Delsarte–Yudin bounds for 95 particles on the sphere S³ with the long-range repulsion −r^(3/2)

N = 95 classical particles lie on the unit sphere in ℝ⁴, and r is the chord between two. The energy E sums −r^(3/2) over all 4465 pairs, and E₀ is its minimum.

Bounds are rounded outwards (lower ones down, upper ones up). Gaps come from the printed bounds, and shares of the gap are rounded so that they add up.

With t = x·y = 1 − r²/2, a pair has f(t) = −(2 − 2t)^(3/4). The zonal polynomials of S³ are P₁ = t, P₂ = (4t² − 1)/3, P₃ = 2t³ − t, P₄ = (16t⁴ − 12t² + 1)/5, P₅ = (16t⁵ − 16t³ + 3t)/3, P₆ = (64t⁶ − 80t⁴ + 24t² − 1)/7, … By the addition theorem, each structure factor S_k = 1 + (2/95) Σ_pairs P_k(t) is a sum of squares. For h = Σ c_k P_k,
E = 4512.5 c₀ − 47.5 h(1) + Σ_pairs (f − h) + 47.5 Σ_(k≥1) c_k S_k,
so E₀ ≥ 4512.5 c₀ − 47.5 h(1) if h ≤ f and c₁, c₂, … ≥ 0.

Where should h touch f? The uniform moments are ⟨t^j⟩ = 0, 1/4, 0, 1/8, 0, 5/64, 0, 7/128, 0, … If S₁ to S_m vanished, a particle's 94 partners would have Σ t^j = 95⟨t^j⟩ − 1 = −1, 91/4, −1, 87/8, −1, 411/64, −1, 537/128, −1, … up to j = m. Rule m, the Gauss or Radau quadrature for these sums, puts w partners at each root t of a polynomial. As f's derivatives are nonnegative, its Hermite interpolant there is an h ≤ f. Each has c_k ≥ 0, and proves E₀ ≥ 47.5 Σ w f. The last column is the rule's own 1 + Σ w P_(m+1)(t), which no real configuration can make negative. The table skips some m, and its entries are calculated from the unrounded t and w.
m | polynomial | t (w) | f(t) | lower bound | S_(m+1)
1 | 94t + 1 | −0.011 (94) | −1.695 | −7570 | −30
2 | (t + 1)(124t − 29) | −1 (18.63), 0.234 (75.37) | −2.828, −1.377 | −7433.3 | −33
3 | 120t² + 4t − 29 | −0.509 (46.42), 0.475 (47.58) | −2.289, −1.037 | −7391.5 | −17
4 | (t + 1)(174t² − 50t − 29) | −1 (6.58), −0.289 (51.78), 0.576 (35.64) | −2.828, −2.035, −0.8829 | −7382.82 | −18
5 | 162t³ + 12t² − 77t − 2 | −0.715 (22.87), −0.026 (46.31), 2/3 (24.82) | −2.520, −1.714, −0.7378 | −7378.64 | −11
7 | 208t⁴ + 32t³ − 144t² − 12t + 11 | −0.818 (12.29), −0.339 (32.56), 0.255 (33.8), 0.748 (15.35) | −2.633, −2.094, −1.349, −0.5978 | −7376.732 | −6.5
8 | (t + 1)(880t⁴ − 160t³ − 528t² + 60t + 33) | −1 (1.57), −0.702 (17.76), −0.211 (32.14), 0.330 (29.22), 0.766 (13.31) | −2.828, −2.506, −1.942, −1.246, −0.5665 | −7376.537 | −5.2
9 | 640t⁵ + 240t⁴ − 544t³ − 144t² + 84t + 9 | −0.881 (6.64), −0.554 (20.56), −0.097 (29.33), 0.382 (25.32), 0.775 (12.14) | −2.702, −2.341, −1.803, −1.172, −0.5490 | −7376.4655 | −0.86
10 | (t + 1)(4800t⁵ + 1360t⁴ − 4000t³ − 816t² + 600t + 51) | −1 (0.47), −0.845 (7.74), −0.523 (20.42), −0.080 (28.54), 0.388 (24.79), 0.776 (12.03) | −2.828, −2.662, −2.305, −1.781, −1.163, −0.5475 | −7376.4611 | 6.3
At m = 11, the rule has a root outside (−1, 1). Rule 10 has S₁₂ = 6.5, S₁₃ = −5.4, S₁₄ = −0.45, S₁₅ = 1.4, S₁₆ = 0.75.

For an explicit h of degree 5, round the nodes to −0.7, −0.7, 0, 0, 0.7, 0.7 (doubled where h is tangent). Calculated unrounded and shown to 5 decimals, f's divided differences are
order 0: −2.50386, −2.50386, −1.68179, −1.68179, −0.68173, −0.68173
order 1: 1.10464, 1.17437, 1.26134, 1.42866, 1.70433
order 2: 0.09962, 0.12424, 0.23902, 0.39381
order 3: 0.03518, 0.08198, 0.22113
order 4: 0.03343, 0.09939
order 5: 0.04711
h = −2.50386 + 1.10464(t + 0.7) + 0.09962(t + 0.7)² + 0.03518(t + 0.7)²t + 0.03343(t + 0.7)²t² + 0.04711(t + 0.7)²t²(t − 0.7)
= −1.68179 + 1.26134t + 0.14909t² + 0.0589t³ + 0.06641t⁴ + 0.04711t⁵
= −1.63622 + 1.30552 P₁ + 0.14917 P₂ + 0.05301 P₃ + 0.02075 P₄ + 0.00883 P₅.
Here f − h = (t + 0.7)²t²(t − 0.7)² f⁽⁶⁾(ξ)/720 ≥ 0, h(1) = −0.0989 and E₀ ≥ −7378.8.

Rule 10 violates S₁₃ ≥ 0. Linear programs go further, with h ≤ f proved in interval arithmetic.
degree | k > 10 held at S_k ≈ 0 | nearest shells t (w) with w ≥ 0.01, uncertified | lower bound | next S_k ≤ −0.002 (k ≤ 30) | seconds
13 | 13 | −0.041 (25.1), 0.396 (23.92), 0.777 (11.92) | −7376.4572 | S₁₄ = −2.9 | 0.07
14 | 13, 14 | 0.012 (19.24), 0.402 (23.08), 0.777 (11.85) | −7376.4556 | S₁₅ = −3.6 | 0.08
15 | 13, 14, 15 | 0.16 (12.74), 0.428 (19.47), 0.779 (11.58) | −7376.4487 | S₁₆ = −1.2 | 0.08
16 | 13, 14, 15, 16 | 0.2 (12.45), 0.436 (18.08), 0.779 (11.54) | −7376.4482 | S₁₇ = −1.3 | 0.08
30 | 13, 14, 15, 16, 17, 21, 22, 25, 27 | 0.259 (12.54), 0.45 (15.42), 0.78 (11.46) | −7376.4465 | – | 0.1

The best of 313 numerical descents has, numerically, 19 kinds of site, with t from −0.948 to 0.827. Its verified energy gives −7376.4465 ≤ E₀ ≤ −7376.4211. Random positions average −7300.74, so the correlation energy (the amount that the upper bound saves) is 75.68. Relative to the correlation energy, the gap is 256% at degree 1, 75% at 2, 20% at 3, 8.5% at 4, 2.9% at 5, 0.41% at 7, 0.15% at 8, 0.059% at 9, 0.053% at 10, 0.048% at 13, 0.046% at 14, 0.036% at 15, 0.036% at 16 and 0.034% at 30.

Of the remaining gap of 0.0254, Σ (f − h) supplies 49.9% (all shares are uncertified, and from unrounded values). Here the trial's pairs are assigned to the relaxed optimum's nearest shell in t, for the first 7 of 10:
r | partners, relaxed | partners, trial | share of gap
0.663 | 11.5 | 11.87 | 44.0%
1.048 | 15.4 | 15.47 | 2.4%
1.218 | 12.5 | 12.29 | 0.1%
1.428 | 8.02 | 7.77 | under 0.1%
1.493 | 13.4 | 11.87 | under 0.1%
1.582 | 4.56 | 6.63 | under 0.1%
1.642 | 5.62 | 6.25 | under 0.1%
The S_k supply 50.1%, with 15.5% from those that the next table leaves out. Forbidding P_k at degree 30 adds the last column to the relative gap. A 0 means zero within the solvers' tolerance.
k | c_k | relaxed S_k | trial S_k | share of gap | loss
1 | 1.31 | 0 | 0 | 0% | 4400%
2 | 0.153 | 0 | 2.1×10⁻⁶ | 0.1% | 205%
8 | 0.00146 | 0 | 0.017 | 4.6% | 0.32%
9 | 0.000478 | 0 | 0.16 | 14.0% | 0.080%
10 | 0 | 1.2 | 1.8 | 0% | 0
11 | 0 | 5.7 | 4.6 | 0% | 0
12 | 0 | 1.9 | 1.4 | 0% | 0
13 | 0.000135 | 0 | 0.35 | 8.8% | 0.016%
17 | 3.62×10⁻⁵ | 0 | 1.1 | 7.1% | 0.0016%

No slack term can exceed the gap, so a ground state has every r ≥ 0.19 (by interval bounds on the last f − h; the trial's least is 0.588) and S₁ ≤ 0.0254/(47.5c₁) ≤ 0.00041, or |Σx| ≤ 0.20.